The magnetization curve of a spin-(½, ½, 1, ½) Heisenberg branched chain with four sites and one pendant spin per cell

Each cell n ∈ ℤ has spins aₙ, bₙ, cₙ and dₙ of lengths ½, ½, 1 and ½ (ħ = 1), and

H = H₀ − h Sᶻ_total, with H₀ = Σₙ [aₙ·bₙ + 1.5 (aₙ·aₙ₊₁ + bₙ·cₙ) + cₙ·dₙ].

Bound M, the ground state's Sᶻ per cell, for h ≥ 0.

Bounds on energies, M and h are rounded outwards (lower ones down, upper ones up). Widths come from the printed bounds.

Let e(h) be the ground-state energy per cell. At h = 3, the translates of

K = a₁·b₁ + 1.5 a₁·a₂ + 1.5 b₁·c₁ + c₁·d₁ − 2 aᶻ₁ − aᶻ₂ − 3 bᶻ₁ − 3 cᶻ₁ − 3 dᶻ₁

add up to H. The lowest sectors of K begin at −3.874 for total Sᶻ = 0 (14 states), −5.679 for 1 (11), −6.0322 for 2 (5) and −5.625 for 3 (1). So e(3) ≥ −6.033.

Below, L ≤ e comes in the same way from clusters of up to nine spins, with the best added operator that cancels between translates. These are separate certificates, which are not printed, and L(3) = −5.879 improves on the bound from K. A matrix-product state with ⟨H₀⟩ ≤ ε and magnetization m (both rounded safely) gives e ≤ U = ε − hm, rounded up. Reversing all spins shows that M ≥ 0 for h > 0. A ground state at h is a trial state at h′, so (h′ − h)M ≤ U(h) − L(h′), and the best h′ on each side gives the last column. A cluster certificate proves M = 2.5 for h > 3.707.

h | ε | m | U | L | proved M
0 | −3.2303 | 0 | −3.2303 | −3.32 | within ±0.16
0.3 | −3.2259 | 0.0286 | −3.2344 | −3.325 | 0 to 0.23
0.6 | −3.2095 | 0.0645 | −3.2482 | −3.342 | 0 to 0.35
0.9 | −3.1497 | 0.1409 | −3.2765 | −3.371 | 0 to 0.60
1.2 | −2.5099 | 0.7276 | −3.383 | −3.454 | 0.06 to 1.22
1.5 | −2.0191 | 1.1075 | −3.6803 | −3.786 | 0.75 to 1.29
1.8 | −1.8992 | 1.1803 | −4.0237 | −4.133 | 0.94 to 1.36
2.1 | −1.7227 | 1.2702 | −4.3901 | −4.482 | 1.04 to 1.50
2.4 | −1.1977 | 1.5 | −4.7977 | −4.839 | 1.12 to 1.66
2.7 | −1.1977 | 1.5 | −5.2477 | −5.293 | 1.36 to 2.11
3 | 0.3948 | 2.0619 | −5.7909 | −5.879 | 1.65 to 2.29
3.3 | 0.9698 | 2.246 | −6.442 | −6.52 | 1.91 to 2.39
3.6 | 1.4134 | 2.3742 | −7.1337 | −7.163 | 2.09 to 2.48
3.9 | 1.875 | 2.5 | −7.875 | −7.875 | 2.5

The trial states stay at m ≈ 3/2 (3/5 of saturation) from h = 2.4 to 2.7, but with U − L up to 0.0453 there, M is held only loosely. The trial state at h = 2.4 has, averaged over n, ⟨aᶻₙ⟩ = 0.290, ⟨bᶻₙ⟩ = 0.014, ⟨cᶻₙ⟩ = 0.733, ⟨dᶻₙ⟩ = 0.463, ⟨aₙ·bₙ⟩ = −0.321, ⟨aₙ·aₙ₊₁⟩ = −0.085, ⟨bₙ·cₙ⟩ = −0.626 and ⟨cₙ·dₙ⟩ = 0.190.

At h = 2.7, the rows 2.4 and 3 give (−4.839 + 5.2477)/0.3 ≤ M ≤ (−5.2477 + 5.879)/0.3. That interval depends on the cluster (a run of sites in the order a₁, b₁, c₁, d₁, a₂, …) as follows. The row a₁…a₂ beats the −6.033 of K on the same cluster, because K has only simple weights and no other added operator.

best of up to three clusters of each length, by the sum of both L | L(2.4) | L(3) | M(2.7) | width, as a part of saturation | time
a₁…a₂ | −4.952 | −6.027 | 0.98 to 2.5 | 61% | 0.07 s
a₁…b₂ | −4.952 | −5.986 | 0.98 to 2.47 | 60% | 0.1 s
a₁…c₂ | −4.944 | −5.979 | 1.01 to 2.44 | 57% | 0.3 s
a₁…d₂ | −4.94 | −5.979 | 1.02 to 2.44 | 57% | 0.7 s
first table (up to 9 spins) | −4.839 | −5.879 | 1.36 to 2.11 | 30% | 5 s

The rounded table can't prove an exactly flat plateau, but it limits how wide one can be. A state of magnetization M has ⟨H₀⟩ ≥ L + hM for every row of the first table. To be a ground state it must lie at or below every trial energy, which is possible only between the fields listed here for chosen values of M.

M | ⟨H₀⟩ ≥ | lowest h | highest h
1/2 | −2.854 | (−2.854 + 3.1497)/(0.5 − 0.1409) ≥ 0.82 | (−2.0191 + 2.854)/(1.1075 − 0.5) ≤ 1.38
3/2 | −1.239 | (−1.239 + 1.7227)/(1.5 − 1.2702) ≥ 2.10 | (0.3948 + 1.239)/(2.0619 − 1.5) ≤ 2.91